Two-electron density-matrix bounds for quartet LiGe, (5e, 8o)

The bond length is set to 2.39 Å. H is the Coulomb Hamiltonian of 5 electrons in the 8 natural orbitals of a ⁴A₂ CASSCF/cc-pVDZ solution, with 15 inner orbitals (8 a₁, 1 a₂, 3 b₁, 3 b₂) kept full. This finite model is defined by its integrals in double precision, and its lower bounds say nothing about the continuum.

Orbitals (C2v labels; main atomic weights; outer means beyond the valence shells):
1 (a₁): Ge 4sσ
2 (a₁): σ on Ge; Ge 4p 86%, Li 2s 9%
3 (b₁), 4 (b₂): Ge 4pπ
5 (b₁), 6 (b₂): outer Ge dπ
7 (a₁): outer Ge dσ
8 (a₁): outer Ge dδ

The determinant Φ with occupations |21110000⟩ and unpaired spins up lies at −2082.7663 hartree. E is H's lowest quartet eigenvalue, in millihartree (mEh) from there, and −E will be called the correlation energy. How closely does each positivity condition bound E, and what does it forbid?

Energy bounds are rounded outwards (lower ones down, upper ones up). The gaps and percentages that follow come from the printed numbers, and are rounded down where marked ≥.

⟨H⟩ is linear in the one- and two-electron density matrices (the moments), so its minimum under conditions that every state obeys is a lower bound, here certified in interval arithmetic. The minimizing moments are called the optimum. With annihilators a, occupations n = a†a and their total N, ⟨B†B⟩ ≥ 0 for any linear combination B of monomials aa (D), a†a† (Q) or a†a (G). For aaa (T1) or a†aa (T2), the three-electron terms cancel in ⟨B†B + BB†⟩ ≥ 0. With S_z = S = 3/2, the sum rules are ⟨X(N↑ − 4)⟩ = ⟨X(N↓ − 1)⟩ = ⟨XS₊⟩ = 0 for X = 1 or a†a. They fix 6 ↑↑, 4 ↑↓ and 0 ↓↓ electron pairs, and 6, 28 and 21 hole pairs. The 876 distinct moments fill blocks of these sizes.
operators | A₁ | A₂ | B₁ | B₂
D, Q, ΔS_z = 0 | 24 | 8 | 16 | 16
D, Q, ΔS_z = ±1 | 8 | 4 | 8 | 8
G, ΔS_z = 0 | 48 | 16 | 32 | 32
G, ΔS_z = ±1 | 24 | 8 | 16 | 16
T1, ΔS_z = ±1/2 | 64 | 48 | 56 | 56
T1, ΔS_z = ±3/2 | 12 | 16 | 14 | 14
T2, ΔS_z = ±1/2 | 224 | 144 | 184 | 184
T2, ΔS_z = ±3/2 | 64 | 48 | 56 | 56

H couples Φ by V = 74 mEh to a function with occupations |11110010⟩ that lies Δ = 689 above it, so those two alone reach about Δ/2 − √(V² + Δ²/4) = −7.9. Full CI (144 ⁴A₂ functions) gives a state Ψ with the leading weights |21110000⟩ 0.956, |11110010⟩ 0.0076, |11110001⟩ 0.0066, |12011000⟩ 0.0056, |12100100⟩ 0.0056, |10211000⟩ 0.0046 and occupations 1.959, 0.997, 0.995, 0.995, 0.016, 0.016, 0.013, 0.009. Ψ proves E ≤ −38.7626 and is numerically exact, so a lower bound's gap to that is its own slack. Among cheaper upper bounds, CISD (59 functions) gives −38.15, CISDT (116 functions) gives −38.734 and CISDTQ (142 functions) gives −38.7626, with excitations counted by orbital occupations.

In the ladder, Pauli caps each spin orbital at one electron. An eigenvalue is the least value of a condition's mean square over B with coefficients of norm 1, and the last column has those below −10⁻⁵ of the next two conditions, at each optimum.
conditions | E ≥ | gap | gap over −E | seconds | eigenvalues
D | −727 | 688.2374 | 1776% | 0.5 | Q −1.4, G −4.3
D+Pauli | −317 | 278.2374 | 718% | 0.4 | Q −0.40, G −0.90
DQ | −106.7 | 67.9374 | 175% | 0.6 | G −0.23, T1 −0.13
DG | −40.450 | 1.6874 | 4.4% | 0.8 | Q −0.00018, T1 −0.0037
DQG | −40.449 | 1.6864 | 4.4% | 0.9 | T1 −0.0037, T2 −0.0052
DQG+T1 | −39.246 | 0.4834 | 1.2% | 1.6 | T2 −0.00039
DQG+T2 | −38.7666 | 0.0040 | 0.010% | 9.0 | –
DQG+T1+T2 | −38.7666 | 0.0040 | 0.010% | 8.7 | –

D alone lets orbital 1 [Ge 4sσ] hold 2.38 electrons, and Pauli closes 60% of the D gap.

The D+Pauli optimum violates Q, for example on orbitals 1 [Ge 4sσ] and 2 [σ on Ge]. Take B₁ = a†₁↑a†₁↓ and B₂ = a†₂↑a†₂↓.
rounded mean of | Ψ | D+Pauli
B₁†B₁ = (1−n₁↑)(1−n₁↓) = 1 − n₁↑ − n₁↓ + n₁↑n₁↓ | 0.003 | 0.256
B₂†B₂ = (1−n₂↑)(1−n₂↓) = 1 − n₂↑ − n₂↓ + n₂↑n₂↓ | 0.014 | 0.166
B₁†B₂ = a₁↓a₁↑a†₂↑a†₂↓ = a†₂↑a†₂↓a₁↓a₁↑ | 0.000 | −0.543
In the last column the cross term's size exceeds the Cauchy–Schwarz limit √(0.256×0.166) = 0.206. For B = B₁ + B₂, ⟨B†B⟩ = 0.256 + 0.166 − 2×0.543 = −0.664, against 0.017 in Ψ. In all, Q closes 76% of the D+Pauli gap. Imposing this 2×2 block alone gives E ≥ −290, or 13% of the gain from Q. All of Q on these 2 orbitals gives E ≥ −281, or 17% of that gain.

The DQ optimum violates G, for example on orbitals 5 [outer Ge dπ], 7 [outer Ge dσ] and 8 [outer Ge dδ]. Take B₁ = a†₅↑a₈↑ and B₂ = a†₅↑a₇↑.
rounded mean of | Ψ | DQ
B₁†B₁ = (1−n₅↑)n₈↑ = n₈↑ − n₅↑n₈↑ | 0.008 | −0.002
B₂†B₂ = (1−n₅↑)n₇↑ = n₇↑ − n₅↑n₇↑ | 0.010 | −0.005
B₁†B₂ = (1 − n₅↑)a†₈↑a₇↑ | −0.001 | −0.026
The last column's −0.005 for B₂ is already impossible, and the cross term makes it worse. For B = B₁ + B₂, ⟨B†B⟩ = −0.002 − 0.005 − 2×0.026 = −0.059, against 0.016 in Ψ. In all, G closes 98% of the DQ gap. Imposing this 2×2 block alone gives E ≥ −104.4, or 3.5% of the gain from G. All of G on these 3 orbitals gives E ≥ −104.1, or 3.9% of that gain.

Q adds next to nothing to DG.

The DQG optimum violates T1, for example on orbitals 3, 4 [Ge 4pπ], 5, 6 [outer Ge dπ] and 8 [outer Ge dδ]. Take B₁ = a₈↑a₆↑a₅↑ and B₂ = a₈↑a₄↑a₃↑ (braces are anticommutators).
rounded mean of | Ψ | DQG
{B₁†, B₁} = n₅↑n₆↑n₈↑ + (1−n₅↑)(1−n₆↑)(1−n₈↑) = 1 − n₅↑ − n₆↑ − n₈↑ + n₅↑n₆↑ + n₅↑n₈↑ + n₆↑n₈↑ | 0.9644 | 0.9736
{B₂†, B₂} = n₃↑n₄↑n₈↑ + (1−n₃↑)(1−n₄↑)(1−n₈↑) | 0.0017 | −0.0010
{B₁†, B₂} = [n₈↑ + (1−n₈↑)]a†₅↑a†₆↑a₄↑a₃↑ = a†₅↑a†₆↑a₄↑a₃↑ | −0.0329 | −0.0480
The last column's −0.0010 for B₂ is already impossible, and the cross term makes it worse. For B = B₁ + 12B₂, ⟨B†B + BB†⟩ = 0.9736 − 144×0.0010 − 24×0.0480 = −0.3224, against 0.4196 in Ψ. In all, T1 closes 71% of the DQG gap. Imposing this 2×2 block alone gives E ≥ −40.353, or 8.0% of the gain from T1. All of T1 on these 5 orbitals gives E ≥ −40.283, or 14% of that gain.

The DQG optimum violates T2, for example on orbitals 3, 4 [Ge 4pπ] and 8 [outer Ge dδ]. For B = a†₄↓a₈↑a₃↑, {B†, B} = n₃↑(1−n₄↓)n₈↑ + (1−n₃↑)n₄↓(1−n₈↑) = n₄↓ − n₃↑n₄↓ + n₃↑n₈↑ − n₄↓n₈↑ has the mean 0.0011 in Ψ, but −0.0019 in that optimum. In all, T2 closes 99.8% of the DQG gap. Imposing this inequality alone gives E ≥ −40.390, or 3.5% of the gain from T2. All of T2 on these 3 orbitals gives E ≥ −40.341, or 6.4% of that gain.

T2 closes 99.2% of the DQG+T1 gap. Its eigenvalue −0.00039 at that optimum belongs to B = 0.31 a†₁↓a₂↓a₂↑ − 0.27 a†₃↑a₅↑a₂↑ − 0.27 a†₄↑a₆↑a₂↑ + 0.25 n₅↑a₇↑ + 0.25 n₆↑a₇↑ + …

The optima's moments, here and above, are uncertified. In this selection, n with no arrow counts both spins, and S is an orbital's spin.
rounded mean of | Ψ | DQG+T1+T2 | DQG+T1 | DQG | DQ
n₁ | 1.959 | 1.959 | 1.958 | 1.955 | 1.896
n₂ | 0.997 | 0.997 | 0.997 | 0.997 | 0.990
n₃, n₄ | 0.995 | 0.995 | 0.995 | 0.996 | 0.956
n₅, n₆ | 0.016 | 0.016 | 0.016 | 0.017 | 0.062
n₇ | 0.013 | 0.013 | 0.014 | 0.014 | 0.046
n₈ | 0.009 | 0.009 | 0.009 | 0.010 | 0.032
a†₅↑a†₅↓a₁↓a₁↑ | −0.026 | −0.026 | −0.027 | −0.030 | −0.049
a†₇↑a†₇↓a₁↓a₁↑ | −0.025 | −0.025 | −0.026 | −0.030 | −0.050
a†₈↑a†₈↓a₁↓a₁↑ | −0.021 | −0.021 | −0.022 | −0.024 | −0.035
S₃·S₄ | 0.237 | 0.237 | 0.236 | 0.236 | 0.232
S₂·S₃ | 0.236 | 0.236 | 0.236 | 0.236 | 0.208

So −38.7666 ≤ E ≤ −38.7626. CISD provably holds at least 38.15/40.449 ≥ 94.3% of the correlation energy by DQG, and 38.15/38.7666 ≥ 98.4% by DQG+T1+T2.